A correlation in the three-state Potts model with couplings of both signs on the square–octagon lattice with two types of bond

The infinite square–octagon lattice has sites A, B, C and D in each cell (x,y). With a bare letter meaning cell 0, the bonds of type 1 are the translates of A–B, A–C, A–D(0,−1), B–D and C–D; those of type 2 are the translates of B–C(−1,0). Each site has one of the colours a, b, c, and δᵢⱼ is 1 for equal colours and 0 otherwise. The Boltzmann weight has a factor 4^δᵢⱼ for each bond of type 1 and (1/2)^δᵢⱼ for each bond of type 2. Bound ⟨δᵢⱼ⟩ on sites B and C, averaged over the lattice's symmetries, in any periodic Gibbs state.

Bounds are rounded outwards (lower ones down, upper ones up), and the gaps between them come from the printed numbers.

Averaging over lattice symmetries and permuting the colours keeps a state Gibbs. In a Gibbs state any finite set of free sites has Boltzmann probabilities given its boundary (the Dobrushin–Lanford–Ruelle equations), but the boundary's distribution is unknown. So any quantity's average lies between its least and greatest conditional mean, and terms that average to zero by symmetry may be added to it first. The tables give these conditional means, with one boundary state for each distinct row of means, and in each ⟨X⟩ is the wanted average.

Let site 0 = A be free, with the boundary 1 = B, 2 = C, 3 = D(0,−1). Take X = δ₁₂.
boundary | odds a:b:c | X
aaa | 64:1:1 | 1
aba | 16:4:1 | 0
X is least at aba, so ⟨X⟩ ≥ 0. X is greatest at aaa, so ⟨X⟩ ≤ 1.

Let sites 0 = A and 1 = B be free, with the boundary 2 = C, 3 = D(0,−1), 4 = D, 5 = C(−1,0). Take X = δ₁₂, Y = δ₁₄, V = δ₂₄ and W = δ₀₂. By symmetry ⟨Y⟩ = ⟨V⟩ and ⟨W⟩ = ⟨Y⟩.
boundary | odds aa:ab:ac:ba:bb:bc:ca:cb:cc | X | Y | V | W | X + (4/11)(Y − V) − (4/17)(W − Y) | X + (3/4)(Y − V) − (1/15)(W − Y)
aaaa | 128:16:16:2:4:1:2:1:4 | 22/29 | 22/29 | 1 | 80/87 | 0.633 | 0.567
aaab | 512:16:32:8:4:2:8:1:8 | 176/197 | 176/197 | 1 | 560/591 | 0.842 | 0.80984
aaba | 64:128:32:1:32:2:1:8:8 | 11/46 | 14/23 | 0 | 56/69 | 0.413 | 0.682
aabb | 64:32:16:1:8:1:1:2:4 | 22/43 | 14/43 | 0 | 112/129 | 0.502 | 0.720
aabc | 128:128:16:2:32:1:2:8:4 | 44/107 | 56/107 | 0 | 272/321 | 0.525 | 0.782
abaa | 32:4:4:8:16:4:2:1:4 | 14/25 | 14/25 | 1 | 8/15 | 518/1275 | 0.232
abab | 128:4:8:32:16:8:8:1:8 | 56/71 | 56/71 | 1 | 140/213 | 0.743 | 0.639
abac | 64:4:2:16:16:2:4:1:2 | 28/37 | 28/37 | 1 | 70/111 | 0.698 | 0.583
abba | 16:32:8:4:128:8:1:8:8 | 7/71 | 56/71 | 0 | 56/213 | 0.509 | 0.725
abbb | 16:8:4:4:32:4:1:2:4 | 7/25 | 14/25 | 0 | 28/75 | 0.528 | 0.712
abbc | 16:16:2:4:64:2:1:4:2 | 7/37 | 28/37 | 0 | 34/111 | 0.570 | 0.787
abca | 16:8:32:4:32:32:1:2:32 | 7/53 | 32/53 | 0 | 56/159 | 0.411 | 0.602
abcb | 32:4:32:8:16:32:2:1:32 | 14/53 | 32/53 | 0 | 68/159 | 0.525 | 0.729
abcc | 16:4:8:4:16:8:1:1:8 | 7/22 | 4/11 | 0 | 14/33 | 0.436 | 0.587
X + (4/11)(Y − V) − (4/17)(W − Y) is least at abaa, so ⟨X⟩ ≥ 518/1275. X + (3/4)(Y − V) − (1/15)(W − Y) is greatest at aaab, so ⟨X⟩ ≤ 0.8099.

Let sites 0 = A, 1 = B and 2 = C be free, with the boundary 3 = D(0,−1), 4 = D, 5 = C(−1,0), 6 = B(1,0). Take X = δ₁₂, Y = (δ₀₁ + δ₀₂)/2 and V = (δ₁₄ + δ₂₄)/2. By symmetry ⟨Y⟩ = ⟨V⟩.
boundary | X | Y | V | X + (7/6)(Y − V) | X + (10/7)(Y − V)
aaaa | 51/83 | 188/249 | 58/83 | 0.680 | 0.695
aaab | 373/539 | 0.8064 | 39/49 | 0.704 | 0.707
aabb | 1443/1795 | 4672/5385 | 1576/1795 | 0.792 | 4249/5385
aabc | 359/448 | 0.8668 | 197/224 | 0.787 | 0.783
abaa | 249/383 | 740/1149 | 284/383 | 1849/3447 | 0.511
abab | 148/287 | 530/861 | 171/287 | 0.539 | 0.544
abac | 22/35 | 314/483 | 116/161 | 0.546 | 0.528
abbb | 57/115 | 44/69 | 10/23 | 0.732 | 0.786
abbc | 163/308 | 295/462 | 87/154 | 0.615 | 0.634
abcc | 543/859 | 0.6674 | 592/859 | 0.607 | 0.601
X + (7/6)(Y − V) is least at abaa, so ⟨X⟩ ≥ 1849/3447. X + (10/7)(Y − V) is greatest at aabb, so ⟨X⟩ ≤ 4249/5385.

Using every such identity gives a linear program for the boundary states' probabilities. Each row below adds one set of free sites, which replaces any that it contains. Gaps are relative to |⟨δᵢⱼ⟩ − 1/3|, the distance from random states, which is 0.335 at the Monte Carlo estimate ⟨δᵢⱼ⟩ ≈ 0.668.
region added | unknowns | ⟨δᵢⱼ⟩ ≥ | ⟨δᵢⱼ⟩ ≤ | gap | time
each single site | 8 | 0.000 | 1.000 | 299% | 0.01 s
D(0,−1), A | 12 | 0.000 | 1.000 | 299% | 0.01 s
C(−1,0), B | 16 | 0.000 | 1.000 | 299% | <0.01 s
A, B | 30 | 0.408 | 0.803 | 118% | 0.02 s
A, B, C | 26 | 0.544 | 0.787 | 73% | 0.02 s
A, B, D | 36 | 0.582 | 0.767 | 55% | 0.03 s
A, B, C, D | 24 | 0.582 | 0.767 | 55% | 0.01 s
A, B, C, D, A(0,1) | 33 | 0.609 | 0.749 | 42% | 0.04 s
B(0,−1), C(0,−1), D(0,−1), A, B, C | 77 | 0.616 | 0.741 | 37% | 0.2 s
A, B, C, D, A(0,1), B(0,1), C(0,1) | 78 | 0.629 | 0.728 | 30% | 1 s

In row 8, the range is [0.591, 0.763] from one region and its own symmetries alone, the same with identities between single sites and [0.609, 0.749] with those between pairs. The largest shifts, in total variation, that each neighbour alone can cause in a site's distribution sum to as much as 3×4/7 ≈ 1.71, so Dobrushin's criterion does not apply. With the weight 4^(δᵢⱼ) changed to w^(δᵢⱼ), row 8 gives [0.362, 0.409] at w = 5/3, [0.458, 0.534] at w = 5/2, [0.732, 0.887] at w = 6 and [0.844, 0.963] at w = 10.